BHe⁶⁺ at a bond length of 0.5: bounding the mean inverse distance from the nucleus of charge 2 from both sides by a moment bootstrap

An electron moves around two fixed nuclei on the z axis: A, of charge 5, at z = −0.25, and B, of charge 2, at z = 0.25. The boron nucleus is A, not B. The electron's distances are a from A and b from B. E is the ground-state energy. In atomic units, without the constant Coulomb energy between A and B,
  H = −∇²/2 + V, with V = −5/a − 2/b.
Take it as known from a trial state that E ≤ −16.6163. The trial state's other means are not bounds, however. The task is to bound the mean inverse distance from the nucleus of charge 2 in the exact state, without a basis set.

Use the prolate spheroidal coordinates λ = 2(a + b) and μ = 2(a − b), and let p = λ² − μ², so that λ ≥ 1, −1 ≤ μ ≤ 1 and V = 12μ/p − 28λ/p. The lowest state is unique and has no nodes, so it is a function of λ and μ. With Δ = ∇²,
  |∇λ|² = 16(λ² − 1)/p, |∇μ|² = 16(1 − μ²)/p, ∇λ·∇μ = 0, Δλ = 32λ/p, Δμ = −32μ/p.
The quantity to bound is the mean of O = 4λ/p + 4μ/p. In the trial state, which comes from a large variational calculation, this mean is about 2.19 (computed).

Let ψ be the lowest state, ⟨X⟩ the mean of X with weight |ψ|², and g = ∇ ln ψ. For any function f, ⟨f(H − E)⟩ = 0, which after integrating by parts reads
  ⟨f|g|²/2 + f(V − E) − Δf/4⟩ = 0.
For any vector field Y, integrating by parts gives
  ⟨Y·g + div Y/2⟩ = 0,
where div(h∇v) = ∇h·∇v + hΔv. Here Y and ∇f must stay bounded near the charges, have no jumps, and grow at most like a power, so that no boundary term is left. The bootstrap keeps a few of these identities, forgets that they come from a wave function, and allows any probability distribution of the configuration and of g that satisfies them. The bound is the most extreme mean of any allowed distribution. An identity that this distribution already satisfies can't improve it alone. One that it violates may not either, if other distributions tie with it. To prove a bound, add the identities with multipliers, so that f and Y become sums. Completing the square in g gives
  ⟨f(V − E) − Δf/4 + div Y/2 − |Y|²/(2f)⟩ ≤ 0, provided that f ≥ 0.
As f ≥ 0, this stays true with E raised to −16.6163. Call the function in these brackets U. Then if O + U ≥ C everywhere, ⟨O⟩ ≥ C, and if O − U ≤ C everywhere, ⟨O⟩ ≤ C. “Proved” means that this was verified rigorously for all configurations by Bernstein subdivision. Proved bounds are rounded outwards. Limits are for ε → 0⁺, and a vanishing probability can still add to a mean that is large there. The distributions are rounded, so they meet even the kept identities only to within about 3% of their terms.

Each round scans a list of 27 simple identities for single additions, taking each f with its matching Y. It also looks for groups, by adding all the identities up to some degree and, if they gain, dropping the least useful in turn. It sets aside additions that gain too little, are numerically doubtful, or would bring more than 6 new identities or 14 in all. Of the rest it keeps the one with the largest estimate of ln(old gap/new gap)/(n + 1), even if another has a better bound. Here n is the number of identities added, and the gap is to the trial state's mean of O. Any other additions shown are picked afterwards, and only if their bounds are worse and don't nearly tie. The tests on the distributions also come afterwards, and play no part in the choice.

First the lower bound. Start with (1) and (2):
  (1) f = 1: ⟨|g|²⟩/2 + 12⟨μ/p⟩ − 28⟨λ/p⟩ − E = 0.
  (2) Y = ∇λ: ⟨∇λ·g⟩ + 16⟨λ/p⟩ = 0.
These alone give nothing beyond the range of O itself (computed).

Round 1. Some of the candidate identities:
  (3) Y = ∇μ: ⟨∇μ·g⟩ − 16⟨μ/p⟩ = 0.
  (4) Y = μ∇μ: ⟨μ∇μ·g⟩ + 8⟨1/p⟩ − 24⟨μ²/p⟩ = 0.
  (5) f = λ²: ⟨λ²|g|²⟩/2 + 8⟨1/p⟩ − 24⟨λ²/p⟩ − 28⟨λ³/p⟩ + 12⟨λ²μ/p⟩ − E⟨λ²⟩ = 0.
  (6) Y = λ²∇λ: ⟨λ²∇λ·g⟩ + 32⟨λ³/p⟩ − 16⟨λ/p⟩ = 0.
  (7) f = λ: ⟨λ|g|²⟩/2 − 8⟨λ/p⟩ − 28⟨λ²/p⟩ + 12⟨λμ/p⟩ − E⟨λ⟩ = 0.
  (8) Y = λ∇λ: ⟨λ∇λ·g⟩ + 24⟨λ²/p⟩ − 8⟨1/p⟩ = 0.
Adding identities to those kept so far would give (computed):
  (3): ⟨O⟩ ≥ 2.06
  (4): ⟨O⟩ ≥ 0.61
  (5) and (6): ⟨O⟩ ≥ 1.19
  (7) and (8): ⟨O⟩ ≥ 1.18
Keep (3). With f = 0.5 and Y = 0.625∇λ + 0.625∇μ, ⟨O⟩ ≥ 2.058 is proved.
The allowed distribution with the smallest ⟨O⟩ is about this one (computed), which no wave function has:
  probability 0.706 at λ = 2, μ = −1 (on the axis, 0.25 from A), with g = −1.25∇λ − 1.25∇μ
  probability 0.25 at λ = 1, μ = −0.5 (between A and B, 0.13 from A), with g = −1.25∇λ − 1.25∇μ
  probability 0.044 at λ = 1, μ = 0 (between A and B, in the midplane), with g = −1.25∇λ − 1.25∇μ
  probability 0.068ε at λ = 1 + ε, μ = 1 (at B), with g = −1.25∇λ − 1.25∇μ

Round 2. Some of the candidate identities, tested on this distribution with E = −16.6163:
  (9) f = μ: ⟨μ|g|²⟩/2 + 8⟨μ/p⟩ − 28⟨λμ/p⟩ + 12⟨μ²/p⟩ − E⟨μ⟩ = 0.
    Here the left side is −10.4 − 2.9 + 16.9 + 4.2 − 13.8 ≈ −6.0.
  (10) Y = μ∇λ: ⟨μ∇λ·g⟩ + 16⟨λμ/p⟩ = 0.
    Here the left side is 14.1 − 9.7 ≈ 4.4.
  (4) as above.
    Here the left side is 2.50 + 5.17 − 8.46 ≈ −0.79.
  (7) as above.
    Here the left side is 21.3 − 7.1 − 37.9 − 7.2 + 28.3 ≈ −2.6.
  (8) as above.
    Here the left side is −28.2 + 32.5 − 5.2 ≈ −0.9.
  (11) Y = λ∇μ: ⟨λ∇μ·g⟩ − 16⟨λμ/p⟩ = 0.
    Here the left side is −5.88 + 9.65 ≈ 3.77.
Adding identities to those kept so far would give (computed):
  (4), (7), (8), (9), (10) and (11): ⟨O⟩ ≥ 2.148
  (7) and (8): no gain (meaning under about 1% of what is left to gain)
  (9) and (10): no gain
  (11): no gain
  (10): no gain
Keep (4), (7), (8), (9), (10) and (11). Leaving one of them out would give, for example (computed):
  (4), (7), (8), (9) and (10) alone: ⟨O⟩ ≥ 2.076
  (4), (7), (9), (10) and (11) alone: ⟨O⟩ ≥ 2.072
With f = 0.5507 + 0.1562λ − 0.173μ and Y = (0.7344 + 0.225λ − 0.26μ)∇λ + (0.497 + 0.22λ − 0.255μ)∇μ, ⟨O⟩ ≥ 2.147 is proved.
The allowed distribution with the smallest ⟨O⟩ is about this one (computed), which no wave function has:
  probability 0.383 at λ = 1.53, μ = 0.09 (0.36 from B), with g = −1.36∇λ − 1.05∇μ
  probability 0.37 at λ = 1.23, μ = −0.76 (0.12 from A), with g = −1.38∇λ − 1.1∇μ
  probability 0.22 at λ = 2.1, μ = −1 (on the axis, 0.28 from A), with g = −1.39∇λ − 1.15∇μ
  probability 0.027 at λ = 1.25, μ = −0.72 (0.13 from A), with g = −1.38∇λ − 1.1∇μ
  probability 0.11ε at λ = 1/ε + 1, μ = 0 (far away, in the midplane), with g = −1.44∇λ − 1.41∇μ

Round 3. Some of the candidate identities, tested on this distribution with E = −16.6163:
  (12) f = λμ: ⟨λμ|g|²⟩/2 + 12⟨λμ²/p⟩ − 28⟨λ²μ/p⟩ − E⟨λμ⟩ = 0.
    Here the left side is −11.2 + 5.2 + 20.5 − 13.0 ≈ 1.5.
  (13) Y = λμ∇λ: ⟨λμ∇λ·g⟩ + 24⟨λ²μ/p⟩ − 8⟨μ/p⟩ = 0.
    Here the left side is 14.1 − 17.6 + 3.0 ≈ −0.5.
  (14) Y = μ²∇μ: ⟨μ²∇μ·g⟩ + 16⟨μ/p⟩ − 32⟨μ³/p⟩ = 0.
    Here the left side is −1.83 − 5.90 + 7.93 ≈ 0.20.
  (5) as above.
    Here the left side tends to +∞.
  (6) as above.
    Here the left side tends to −∞.
Adding identities to those kept so far would give (computed):
  (12) and (13): ⟨O⟩ ≥ 2.150
  (14): ⟨O⟩ ≥ 2.150
  (5) and (6): ⟨O⟩ ≥ 2.165
Keep (5) and (6). With f = 0.7998 + 0.108λ − 0.2639μ + 0.002λ² and Y = (1.0245 + 0.185λ − 0.38μ − 0.002λ²)∇λ + (0.702 + 0.17λ − 0.4μ)∇μ, ⟨O⟩ ≥ 2.163 is proved.
One more round was tried, but did not end in a better proved bound.

Now the upper bound. Start with (1) and (2).
With f = 0.33 and Y = 0.83∇λ, ⟨O⟩ ≤ 11.3 is proved.
The allowed distribution with the largest ⟨O⟩ is about this one (computed), which no wave function has:
  probability 1 at λ = 2, μ = 1 (on the axis, 0.25 from B), with g = −2.52∇λ
  probability 1.9ε at λ = 1, μ = ε − 1 (at A), with g = −2.52∇λ
  probability 1.8ε at λ = 1 + ε, μ = 1 (at B), with g = −2.52∇λ

Round 1. Some of the candidate identities, tested on this distribution with E = −16.6163:
  (10) as above.
    Here the left side is −40.3 + 9.9 ≈ −30.4.
  (4) as above.
    Here the left side is 0 + 17.5 − 52.4 ≈ −34.9.
Adding identities to those kept so far would give (computed):
  (10): no gain
  (4): ⟨O⟩ ≤ 3.1
Keep (4). With f = 0.33 and Y = 0.53∇λ − 0.36μ∇μ, ⟨O⟩ ≤ 3.14 is proved.
The allowed distribution with the largest ⟨O⟩ is about this one (computed), which no wave function has:
  probability 0.73 at λ = 1.36, μ = −0.71 (0.16 from A), with g = −1.61∇λ − 0.775∇μ
  probability 0.27 at λ = 1.36, μ = 0.72 (0.16 from B), with g = −1.61∇λ + 0.785∇μ

Round 2. Some of the candidate identities, tested on this distribution with E = −16.6163:
  (3) as above.
    Here the left side is −2.11 + 3.83 ≈ 1.72.
  (7) as above.
    Here the left side is 20.3 − 8.1 − 38.6 − 3.9 + 22.6 ≈ −7.7.
  (11) as above.
    Here the left side is −2.87 + 5.20 ≈ 2.33.
  (14) as above.
    Here the left side is −1.05 − 3.83 + 3.79 ≈ −1.09.
  (5) as above.
    Here the left side is 27.6 + 6.0 − 33.1 − 52.5 − 5.3 + 30.7 ≈ −26.6.
  (9) as above.
    Here the left side is −4.78 − 1.91 + 9.11 + 4.54 − 5.38 ≈ 1.58.
  (10) as above.
    Here the left side is 5.23 − 5.20 ≈ 0.03.
  (8) as above.
    Here the left side is −22.2 + 33.1 − 6.0 ≈ 4.9.
Adding identities to those kept so far would give (computed):
  (3), (5), (7), (11) and (14): ⟨O⟩ ≤ 2.38
  (9) and (10): ⟨O⟩ ≤ 3.05
  (7) and (8): no gain
Keep (3), (5), (7), (11) and (14). Leaving one of them out would give, for example (computed):
  (3), (5), (7) and (11) alone: ⟨O⟩ ≤ 2.88
  (3), (7), (11) and (14) alone: ⟨O⟩ ≤ 2.63
With f = 1.204 − 0.09λ + 0.014λ² and Y = 1.529∇λ + (0.86 − 0.05λ − 0.682μ − 0.23μ²)∇μ, ⟨O⟩ ≤ 2.386 is proved.
The allowed distribution with the largest ⟨O⟩ is about this one (computed), which no wave function has:
  probability 0.678 at λ = 1.38, μ = −0.45 (0.23 from A), with g = −1.38∇λ − 0.95∇μ
  probability 0.18 at λ = 2.66, μ = −1 (on the axis, 0.42 from A), with g = −1.44∇λ − 1.11∇μ
  probability 0.061 at λ = 1.2, μ = 0.78 (0.11 from B), with g = −1.37∇λ − 0.11∇μ
  probability 0.055 at λ = 2.4, μ = −0.5 (0.48 from A), with g = −1.43∇λ − 0.958∇μ
  probability 0.026 at λ = 1.08, μ = −1 (on the axis, 0.020 from A), with g = −1.36∇λ − 1.12∇μ

Round 3. Some of the candidate identities, tested on this distribution with E = −16.6163:
  (6) as above.
    Here the left side is −52.4 + 66.1 − 14.5 ≈ −0.8.
  (8) as above.
    Here the left side is −26.1 + 31.5 − 5.3 ≈ 0.1.
  (12) as above.
    Here the left side is −13.7 + 5.0 + 19.0 − 15.6 ≈ −5.3.
  (13) as above.
    Here the left side is 17.2 − 16.3 + 2.5 ≈ 3.4.
  (15) Y = μ³∇μ: ⟨μ³∇μ·g⟩ + 24⟨μ²/p⟩ − 40⟨μ⁴/p⟩ = 0.
    Here the left side is 0.43 + 7.53 − 9.20 ≈ −1.24.
Adding identities to those kept so far would give (computed):
  (6): ⟨O⟩ ≤ 2.373
  (8): no gain
  (12) and (13): ⟨O⟩ ≤ 2.372
  (15): ⟨O⟩ ≤ 2.323
Keep (15). With f = 2.4164 − 0.157λ + 0.024λ² and Y = 3.042∇λ + (1.96 − 0.08λ − 1.133μ − 0.5μ² − 0.1μ³)∇μ, ⟨O⟩ ≤ 2.327 is proved.
The allowed distribution with the largest ⟨O⟩ is about this one (computed), which no wave function has:
  probability 0.561 at λ = 1.36, μ = −0.54 (0.21 from A), with g = −1.35∇λ − 1.04∇μ
  probability 0.27 at λ = 2.57, μ = −0.86 (0.43 from A), with g = −1.4∇λ − 1.12∇μ
  probability 0.14 at λ = 1.29, μ = 0.55 (0.19 from B), with g = −1.35∇λ − 0.473∇μ
  probability 0.029 at λ = 1.1, μ = −1 (on the axis, 0.025 from A), with g = −1.34∇λ − 1.15∇μ

Round 4. Some of the candidate identities, tested on this distribution with E = −16.6163:
  (16) Y = μ²∇λ: ⟨μ²∇λ·g⟩ + 16⟨λμ²/p⟩ = 0.
    Here the left side is −7.27 + 6.76 ≈ −0.51.
  (6) as above.
    Here the left side is −53.6 + 66.9 − 14.3 ≈ −1.0.
  (9) as above.
    Here the left side is −7.0 − 2.5 + 12.5 + 3.7 − 8.1 ≈ −1.4.
  (10) as above.
    Here the left side is 8.35 − 7.12 ≈ 1.23.
  (8) as above.
    Here the left side is −26.4 + 31.4 − 5.2 ≈ −0.2.
Adding identities to those kept so far would give (computed):
  (16): no gain
  (6): ⟨O⟩ ≤ 2.318
  (8), (9) and (10): ⟨O⟩ ≤ 2.275
  (10): ⟨O⟩ ≤ 2.317
Keep (8), (9) and (10). Leaving one of them out would give, for example (computed):
  (9) and (10) alone: ⟨O⟩ ≤ 2.286
  (8) and (9) alone: ⟨O⟩ ≤ 2.317
With f = 1.6243 − 0.208λ + 0.28μ + 0.017λ² and Y = (2.028 − 0.14λ + 0.4μ)∇λ + (1.48 − 0.21λ − 0.53μ − 0.45μ² − 0.1μ³)∇μ, ⟨O⟩ ≤ 2.279 is proved.

Together, 2.163 ≤ ⟨O⟩ ≤ 2.279.